A self-gravitating Bose mixture of 2 + 3 particles with masses 1 and 5

In the 3D continuum (ħ = 1), 2 bosons A of mass 1 and 3 bosons B of mass 5 attract through −g/r, with g = 1 for AA, 25 for BB and 5 for AB. Bound the lowest energy E at zero total momentum.

Final and intermediate bounds are rounded outwards (lower ones down, upper ones up). Gaps come from the printed bounds.

1. Sharing the kinetic energy. Give like pairs k = (pᵢ − pⱼ)/2, and unlike ones, with i in A, k = xpᵢ − ypⱼ, where x + y = 1. Each k is conjugate to its pair's separation, so if the kinetic energy is Σ ak², H is a sum of hydrogen atoms, each at least −g²/(4a). Let S and S′ be each species' sum of p², and ±Q its total momentum. Then Σ k² is (2S − Q²)/4 over AA, (3S′ − Q²)/4 over BB, and 3x²S + 2y²S′ + 2xyQ² over AB. Matching the kinetic energy fixes the three a. The best x below comes from a scan.
x = 5/6: (2/17)(2S − Q²)/4 + (2/17)(3S′ − Q²)/4 + (18/85)(25S/12 + S′/18 + 5Q²/18) = S/2 + S′/10,
so E ≥ −(1²/(2/17) + 3·25²/(2/17) + 6·5²/(18/85))/4 = −49963/12 ≥ −4164.
x = 0.9: (74/4205)(2S − Q²)/4 + (538/4205)(3S′ − Q²)/4 + (170/841)(2.43S + S′/50 + 0.18Q²) = S/2 + S′/10,
so E ≥ −(1²/(74/4205) + 3·25²/(538/4205) + 6·5²/(170/841))/4 ≥ −3864.

2. Local energy. For ψ > 0, E is at least the least Hψ/ψ (Barta). Take a product of e^(−cr) over pairs, with c = μg and μ the reduced mass. Every 1/r cancels, each pair leaves −c²/(2μ), and each angle leaves −w cos θ, with w the product of the corner's two c over its mass. Maximize each triangle's three angles together. With unit vectors eᵢ along the opposite sides, taken round the triangle, Σ wᵢ cos θᵢ = w₁w₂w₃(Σ 1/wᵢ² − |Σ eᵢ/wᵢ|²)/2. Drop the square, unless one 1/w outweighs the other two: then the maximum is on a line, the two larger w less the smallest. Here c = 1/2 for AA, 125/2 for BB and 25/6 for AB, and the pairs leave −1/4 − 3·(3125/4) − 6·(125/12) = −4813/2.
Three triangles AAB: w = 25/12, 25/12, 125/36 give at most ((125/36)·(25/12)/(25/12) + (125/36)·(25/12)/(25/12) + (25/12)·(25/12)/(125/36))/2 ≤ 4.098
Six triangles ABB: w = 625/36, 625/12, 625/12 give at most 625/12 + 625/12 − 625/36 ≤ 86.81
One triangle BBB: w = 3125/4, 3125/4, 3125/4 give at most 3·(3125/4)/2 ≤ 1172
So E ≥ −4813/2 − 3·4.098 − 6·86.81 − 1172 ≥ −4112.

3. Product states. Any state bounds E from above, by −V²/(4T) after the best dilation, where V is its attraction and T its kinetic energy less the centre of mass's. N particles of mass m add N(1/m − 1/17)⟨p²⟩/2 to T. Clouds from e^(−ar) and e^(−br) have ⟨1/r₁₂⟩ = ab(a² + 3ab + b²)/(a + b)³, which is 5a/8 at a = b. For e^(−ar²/2) and e^(−br²/2) it's 2√(ab/(π(a + b))). T is 16/17 of an A's ⟨p²⟩ plus 18/85 of a B's.
With A in e^(−r) and B in e^(−7r), T = 16/17 + (18/85)·49 = 962/85 and V = 5·1/8 + 75·5·7/8 + 30·7·(1² + 3·7 + 7²)/8³ ≥ 357.87. So E ≤ −357.87²/(4·(962/85)) ≤ −2829.
With A in e^(−r²/2) and B in e^(−20r²), T = 1.5·(16/17 + (18/85)·40) = 240/17 and V = (2/√π)(√(1/2) + 75·√20 + 30·√(40/41)) ≥ 412.70. So E ≤ −412.70²/(4·(240/17)) ≤ −3016.

Result: −3864 ≤ E ≤ −3016. Relative to the trial state's total binding, 3016, the gaps are 38.1% (shared kinetic energy at x = 5/6), 28.1% (shared kinetic energy at x = 0.9) and 36.3% (local energy).

Second case. 2 bosons A of mass 1 and 3 bosons B of mass 5 attract through −g/r, with g = 1 for AA, 1 for BB and 1 for AB.

1. Sharing the kinetic energy.
x = 5/6: (2/17)(2S − Q²)/4 + (2/17)(3S′ − Q²)/4 + (18/85)(25S/12 + S′/18 + 5Q²/18) = S/2 + S′/10,
so E ≥ −(1²/(2/17) + 3·1²/(2/17) + 6·1²/(18/85))/4 = −187/12 ≥ −15.59.
x = 0.8: (41/245)(2S − Q²)/4 + (27/245)(3S′ − Q²)/4 + (85/392)(1.92S + 0.08S′ + 0.32Q²) = S/2 + S′/10,
so E ≥ −(1²/(41/245) + 3·1²/(27/245) + 6·1²/(85/392))/4 ≥ −15.22.

2. Local energy. Here c = 1/2 for AA, 5/2 for BB and 5/6 for AB, and the pairs leave −1/4 − 3·(5/4) − 6·(5/12) = −13/2.
Three triangles AAB: w = 5/12, 5/12, 5/36 give at most 5/12 + 5/12 − 5/36 ≤ 0.6945
Six triangles ABB: w = 25/36, 5/12, 5/12 give at most ((25/36)·(5/12)/(5/12) + (25/36)·(5/12)/(5/12) + (5/12)·(5/12)/(25/36))/2 ≤ 0.8195
One triangle BBB: w = 5/4, 5/4, 5/4 give at most 3·(5/4)/2 = 1.875
So E ≥ −13/2 − 3·0.6945 − 6·0.8195 − 1.875 ≥ −15.38.

3. Product states. T is 16/17 of an A's ⟨p²⟩ plus 18/85 of a B's.
With A in e^(−3r) and B in e^(−7r), T = (16/17)·9 + (18/85)·49 = 1602/85 and V = 5·3/8 + 3·5·7/8 + 6·3·7·(3² + 3·3·7 + 7²)/10³ = 30.246. So E ≤ −30.246²/(4·(1602/85)) ≤ −12.13.
With A in e^(−r²/2) and B in e^(−5r²/2), T = 1.5·(16/17 + (18/85)·5) = 3 and V = (2/√π)(√(1/2) + 3·√(5/2) + 6·√(5/6)) ≥ 12.330. So E ≤ −12.330²/(4·3) ≤ −12.66.

Result: −15.22 ≤ E ≤ −12.66. Relative to the trial state's total binding, 12.66, the gaps are 23.1% (shared kinetic energy at x = 5/6), 20.2% (shared kinetic energy at x = 0.8) and 21.5% (local energy). Alone, each species' energy is at least −N²(N − 1)mg²/16 (Hall–Post), or −1/4 − 45/8 in all, so mixing gains at least 6.78.

Third case. 2 bosons A of mass 1 and 3 bosons B of mass 5 attract through −g/r, with g = 1 for AA, 1 for BB and 2 for AB.

1. Sharing the kinetic energy.
x = 5/6: (2/17)(2S − Q²)/4 + (2/17)(3S′ − Q²)/4 + (18/85)(25S/12 + S′/18 + 5Q²/18) = S/2 + S′/10,
so E ≥ −(1²/(2/17) + 3·1²/(2/17) + 6·2²/(18/85))/4 = −221/6 ≥ −36.84.
x = 3/4: (146/605)(2S − Q²)/4 + (58/605)(3S′ − Q²)/4 + (136/605)(27S/16 + S′/8 + 3Q²/8) = S/2 + S′/10,
so E ≥ −(1²/(146/605) + 3·1²/(58/605) + 6·2²/(136/605))/4 ≥ −35.56.

2. Local energy. Here c = 1/2 for AA, 5/2 for BB and 5/3 for AB, and the pairs leave −1/4 − 3·(5/4) − 6·(5/3) = −14.
Three triangles AAB: w = 5/6, 5/6, 5/9 give at most ((5/6)·(5/6)/(5/9) + (5/6)·(5/9)/(5/6) + (5/6)·(5/9)/(5/6))/2 ≤ 1.181
Six triangles ABB: w = 25/9, 5/6, 5/6 give at most ((25/9)·(5/6)/(5/6) + (25/9)·(5/6)/(5/6) + (5/6)·(5/6)/(25/9))/2 ≤ 2.903
One triangle BBB: w = 5/4, 5/4, 5/4 give at most 3·(5/4)/2 = 1.875
So E ≥ −14 − 3·1.181 − 6·2.903 − 1.875 ≥ −36.84.

3. Product states. T is 16/17 of an A's ⟨p²⟩ plus 18/85 of a B's.
With A in e^(−r) and B in e^(−2r), T = 16/17 + (18/85)·4 = 152/85 and V = 5·1/8 + 3·5·2/8 + 12·2·(1² + 3·2 + 2²)/3³ ≥ 14.152. So E ≤ −14.152²/(4·(152/85)) ≤ −27.99.
With A in e^(−2r²) and B in e^(−13r²/2), T = 1.5·((16/17)·4 + (18/85)·13) = 831/85 and V = (2/√π)(√2 + 3·√(13/2) + 12·√(52/17)) ≥ 33.907. So E ≤ −33.907²/(4·(831/85)) ≤ −29.39.

Result: −35.56 ≤ E ≤ −29.39. Relative to the trial state's total binding, 29.39, the gaps are 25.3% (shared kinetic energy at x = 5/6), 21.0% (shared kinetic energy at x = 3/4) and 25.3% (local energy). Alone, each species' energy is at least −N²(N − 1)mg²/16 (Hall–Post), or −1/4 − 45/8 in all, so mixing gains at least 23.51.